Handy–Bessis bounds for the potential 8/r⁸ + 0.5r + r² (three dimensions, ℓ = 0)

A particle in three dimensions has H = ½p² + V(r), with V = 8/r⁸ + 0.5r + r² and ħ = m = 1. Its angular momentum is ℓ = 0. Bound the lowest level of this sector, E₀.

Bounds, including derived ones, are rounded outwards (lower ones down, upper ones up). Widths come from the printed numbers.

The reduced radial function u obeys −0.5u″ + Uu = Eu, with U = V, and vanishes at the origin faster than any power. The lowest state has no node, so μₜ = ∫rᵗu dr are the moments of a positive measure. For a test function h, (H − E)h = R with
  R = −0.5h″ + (r² + 0.5r + 8r⁻⁸ − E)h.
At E = E₀, ∫Ru dr = 0. Taking h = rᵗ for any integer t gives
  μₜ₊₂ + 0.5μₜ₊₁ − Eμₜ − 0.5t(t − 1)μₜ₋₂ + 8μₜ₋₈ = 0
With μ₀ = 1, in terms of E, μ₁, μ₋₁, μ₂, μ₋₂, μ₃, μ₋₃ and μ₋₄,
  μ₋₈ = (2E − μ₁ − 2μ₂)/16
  μ₋₉ = (−1 − 2μ₁ + 2Eμ₋₁ + 2μ₋₃)/16
  μ₋₇ = (2Eμ₁ − μ₂ − 2μ₃)/16
  μ₋₁₀ = (−2 − μ₋₁ + 2Eμ₋₂ + 6μ₋₄)/16

Their Hankel matrix must be positive, also when weighted by r. Where that fails, some h has R > 0, which the integral above forbids at E₀. At E = 4,
  h = r⁴ − 6r³ + 10r² − 2.5r + 0.5
  h″ = 12r² − 36r + 20
  R = r⁶ − 5.5r⁵ + 3r⁴ + 26.5r³ − 46.75r² + 28.25r − 12 + 8r⁻⁴ − 48r⁻⁵ + 80r⁻⁶ − 20r⁻⁷ + 4r⁻⁸
R is positive for r > 0, with minimum 0.26 at r ≈ 1.39. As h > 0 too, the local energy E + R/h exceeds E, and E₀ > 4 (Barta).
At E = 5,
  h = r⁵ − 30r⁴ + 500r³ − 2600r² + 5500r − 4681 + 1383r⁻¹
  h″ = 20r³ − 360r² + 3000r − 5200 + 2766r⁻³
  R = r⁷ − 29.5r⁶ + 480r⁵ − 2200r⁴ + 1690r³ + 11249r² − 29957.5r + 26696.5 − 6915r⁻¹ − 1375r⁻³ − 240r⁻⁴ + 4000r⁻⁵ − 20800r⁻⁶ + 44000r⁻⁷ − 37448r⁻⁸ + 11064r⁻⁹
R is positive for r > 0, with minimum 0.53 at r ≈ 1.50. Also h > 0, so E₀ > 5.
At E = 7,
  h = r⁵ − 11r⁴ + 46r³ − 90r² + 83.5r − 36 + 6r⁻¹
  h″ = 20r³ − 132r² + 276r − 180 + 12r⁻³
  R = r⁷ − 10.5r⁶ + 33.5r⁵ + 10r⁴ − 293.5r³ + 701.75r² − 734.5r + 345 − 42r⁻¹ + 2r⁻³ − 88r⁻⁴ + 368r⁻⁵ − 720r⁻⁶ + 668r⁻⁷ − 288r⁻⁸ + 48r⁻⁹
R is positive for r > 0, with minimum 0.25 at r ≈ 2.31. Here h changes sign at r ≈ 0.834 and 2.75. Kept only where h < 0, so that hR < 0, the test function is a trial state of energy below E, so E₀ < 7.
At E = 5.9,
  h = r⁶ + 1000r⁴ − 11300r³ + 48800r² − 101700r + 106223 − 53840r⁻¹ + 10600r⁻²
  h″ = 30r⁴ + 12000r² − 67800r + 97600 − 107680r⁻³ + 63600r⁻⁴
  R = r⁸ + 0.5r⁷ + 994.1r⁶ − 10800r⁵ + 37235r⁴ − 10630r³ − 238547r² + 633201.5r − 691835.7 + 322956r⁻¹ − 62532r⁻² + 53840r⁻³ − 23800r⁻⁴ − 90400r⁻⁵ + 390400r⁻⁶ − 813600r⁻⁷ + 849784r⁻⁸ − 430720r⁻⁹ + 84800r⁻¹⁰
R is positive for r > 0, with minimum 8.8 at r ≈ 2.01. Here h changes sign at r ≈ 0.762 and 2.68, so E₀ < 5.9.
The table has the best bounds found as more moments are used, each with an exactly checked h. Diagonalization guides the search for E. The interval's width is relative to the first excitation energy in this sector, E₁ − E₀ ≈ 3.77.

moments | matrix size | E₀ | width | seconds
r⁻⁶ to r⁴ | 6 | ≥ 2.6 | — | 0.03
r⁻⁷ to r⁵ | 7 | ≥ 3.6 | — | 0.04
r⁻⁸ to r⁶ | 8 | ≥ 4.4 | — | 0.04
r⁻⁹ to r⁷ | 9 | [5.14, 6.5] | 0.36 | 0.06
r⁻¹¹ to r⁹ | 11 | [5.542, 5.604] | 0.016 | 0.1
r⁻¹³ to r¹¹ | 13 | [5.5812, 5.5869] | 0.0015 | 0.2
r⁻¹⁵ to r¹³ | 15 | [5.58545, 5.58575] | 8.0×10⁻⁵ | 0.3
r⁻¹⁷ to r¹⁵ | 17 | [5.585595, 5.585632] | 9.8×10⁻⁶ | 0.4
r⁻²¹ to r¹⁹ | 21 | [5.58560217, 5.58560241] | 6.4×10⁻⁸ | 0.9

With moments from r⁻¹¹ to r⁹: without the matrix weighted by r, only E₀ ≥ 3.0 is found.

E₀ is concave in the coefficient of r in V, with slope ⟨r⟩. The same method gives E₀ ≥ 5.2451838 at 0.3 and E₀ ≥ 5.9235378 at 0.7. The chords to E₀ ≤ 5.58560241 at 0.5 put ⟨r⟩ in [1.689, 1.703], and diagonalization gives 1.696.

Let E* be the lowest level for ℓ = 1. With test functions h,
  R = −0.5h″ + (r² + 0.5r + r⁻² + 8r⁻⁸ − E)h
  μₜ₊₂ + 0.5μₜ₊₁ − Eμₜ − 0.5(t + 1)(t − 2)μₜ₋₂ + 8μₜ₋₈ = 0
  μ₋₈ = (2E − μ₁ − 2μ₂ − 2μ₋₂)/16
  μ₋₉ = (−1 − 2μ₁ + 2Eμ₋₁)/16
  μ₋₇ = (2Eμ₁ − 2μ₋₁ − μ₂ − 2μ₃)/16
At E = 4.5,
  h = r⁴ − 6r³ + 10r² − 2.4r + 0.4
  h″ = 12r² − 36r + 20
  R = r⁶ − 5.5r⁵ + 2.5r⁴ + 29.6r³ − 50.8r² + 23r − 1.8 − 2.4r⁻¹ + 0.4r⁻² + 8r⁻⁴ − 48r⁻⁵ + 80r⁻⁶ − 19.2r⁻⁷ + 3.2r⁻⁸
R is positive for r > 0, with minimum 0.25 at r ≈ 1.42. Also h > 0, so E* > 4.5.
At E = 7,
  h = r⁵ − 11r⁴ + 46r³ − 90.3r² + 84.9r − 37.6 + 6.6r⁻¹
  h″ = 20r³ − 132r² + 276r − 180.6 + 13.2r⁻³
  R = r⁷ − 10.5r⁶ + 33.5r⁵ + 9.7r⁴ − 291.25r³ + 691.95r² − 698.5r + 266.5 + 38.7r⁻¹ − 37.6r⁻² + 8r⁻³ − 88r⁻⁴ + 368r⁻⁵ − 722.4r⁻⁶ + 679.2r⁻⁷ − 300.8r⁻⁸ + 52.8r⁻⁹
R is positive for r > 0, with minimum 0.054 at r ≈ 2.19. Here h changes sign at r ≈ 0.866 and 2.65, so E* < 7.
Moments from r⁻²¹ to r¹⁹ put E* in [5.97497587, 5.97497612], and E* − E₀ in [0.38937346, 0.38937395].